Bazley's bounds for two electrons on a sphere around a magnetic monopole

Two electrons on a sphere that is pierced evenly by two flux quanta have H = ½(π₁² + π₂²) + V, with V = 5/r along the chord r, for unit radius. For a radius of 5 bohr the energy is E/25 hartree. The π are kinetic momenta, every Landau level is kept, and there is no Zeeman term. E is the third level with total angular momentum 0, whose states are spatially symmetric.

Bounds are rounded outwards (lower ones down, upper ones up). Gaps and other percentages come from the printed numbers.

Write the state as f(r) times the free state in the lowest Landau level. On f, H = 1 + K + V, and means ⟨…⟩ have the weight r⁵ on [0, 2]. Here Krᵏ = ¼k(k + 6) rᵏ − k(k + 4) rᵏ⁻², so Kr² = −12 + 4r² and Kr⁴ = −32r² + 10r⁴. ⟨Krᵏ⟩ = 0 and ⟨r⟩ = 12/7 give ⟨r²⟩ = 3, ⟨r³⟩ = 16/3, ⟨r⁴⟩ = 48/5, ⟨r⁵⟩ = 192/11, ⟨r⁶⟩ = 32, ⟨r⁷⟩ = 768/13, ⟨r⁸⟩ = 768/7 and ⟨r⁹⟩ = 1024/5.

K has eigenfunctions f₀ = 1, f₁ = 1 − (1/3)r² and f₂ = 1 − (5/6)r² + (5/32)r⁴, at 0, 4 and 10, and ⟨f₁²⟩ = ⟨1 − (2/3)r² + (1/9)r⁴⟩ = 1 − 2 + 16/15 = 1/15 and ⟨f₂²⟩ = ⟨1 − (5/3)r² + (145/144)r⁴ − (25/96)r⁶ + (25/1024)r⁸⟩ = 1 − 5 + 29/3 − 25/3 + 75/28 = 1/84. If P projects on the first n, Schwarz's inequality gives Bazley's V ≥ P(PV⁻¹P)⁻¹P. K plus this smaller operator is an n × n matrix with all other levels untouched, so its levels are lower bounds. V⁻¹ = r/5 needs
⟨f₀|r|f₀⟩ = ⟨r⟩ = 12/7
⟨f₀|r|f₁⟩ = ⟨r − (1/3)r³⟩ = 12/7 − 16/9 = −4/63
⟨f₁|r|f₁⟩ = ⟨r − (2/3)r³ + (1/9)r⁵⟩ = 12/7 − 32/9 + 64/33 = 68/693
⟨f₀|r|f₂⟩ = ⟨r − (5/6)r³ + (5/32)r⁵⟩ = 12/7 − 40/9 + 30/11 = −2/693
⟨f₁|r|f₂⟩ = ⟨r − (7/6)r³ + (125/288)r⁵ − (5/96)r⁷⟩ = 12/7 − 56/9 + 250/33 − 40/13 = −82/9009
⟨f₂|r|f₂⟩ = ⟨r − (5/3)r³ + (145/144)r⁵ − (25/96)r⁷ + (25/1024)r⁹⟩ = 12/7 − 80/9 + 580/33 − 200/13 + 5 = 149/9009.
Normalized, V⁻¹ ≈ [[0.3429, −0.04918, −0.005290], [−0.04918, 0.2944, −0.06462], [−0.005290, −0.06462, 0.2779]], which is inverted before rounding.
For n = 3, inverting and adding K gives [[2.9971, 0.5409, 0.1828], [0.5409, 7.6774, 0.8655], [0.1828, 0.8655, 13.8038]], with third eigenvalue 13.930 < 18, so E − 1 ≥ 13.929.

Rayleigh–Ritz in the same functions gives upper bounds. Here are the bounds on E − 1, with gaps relative to V's shift of this level, about 4.13.
n | lower | upper | gap
3 | 13.929 | 14.397 | 11%
4 | 14.097 | 14.150 | 1.3%
8 | 14.1333 | 14.1350 | 0.041%
16 | 14.134684 | 14.134740 | 0.0014%
32 | 14.1347343 | 14.1347363 | 4.8×10⁻⁵%
The last step divides the gap by 0.0014/(4.8×10⁻⁵) ≈ 29 ≈ 2^4.9, and 94% of the rest is the lower bound's, measured from the middle of the final enclosure. Even functions miss the cusp f′(0)/f(0) = 1. Inner projections and Rayleigh–Ritz on 8 powers of r, odd ones included (40 ms), give 14.13473617577 ≤ E − 1 ≤ 14.13473617578. Altogether 15.13473617577 ≤ E ≤ 15.13473617578.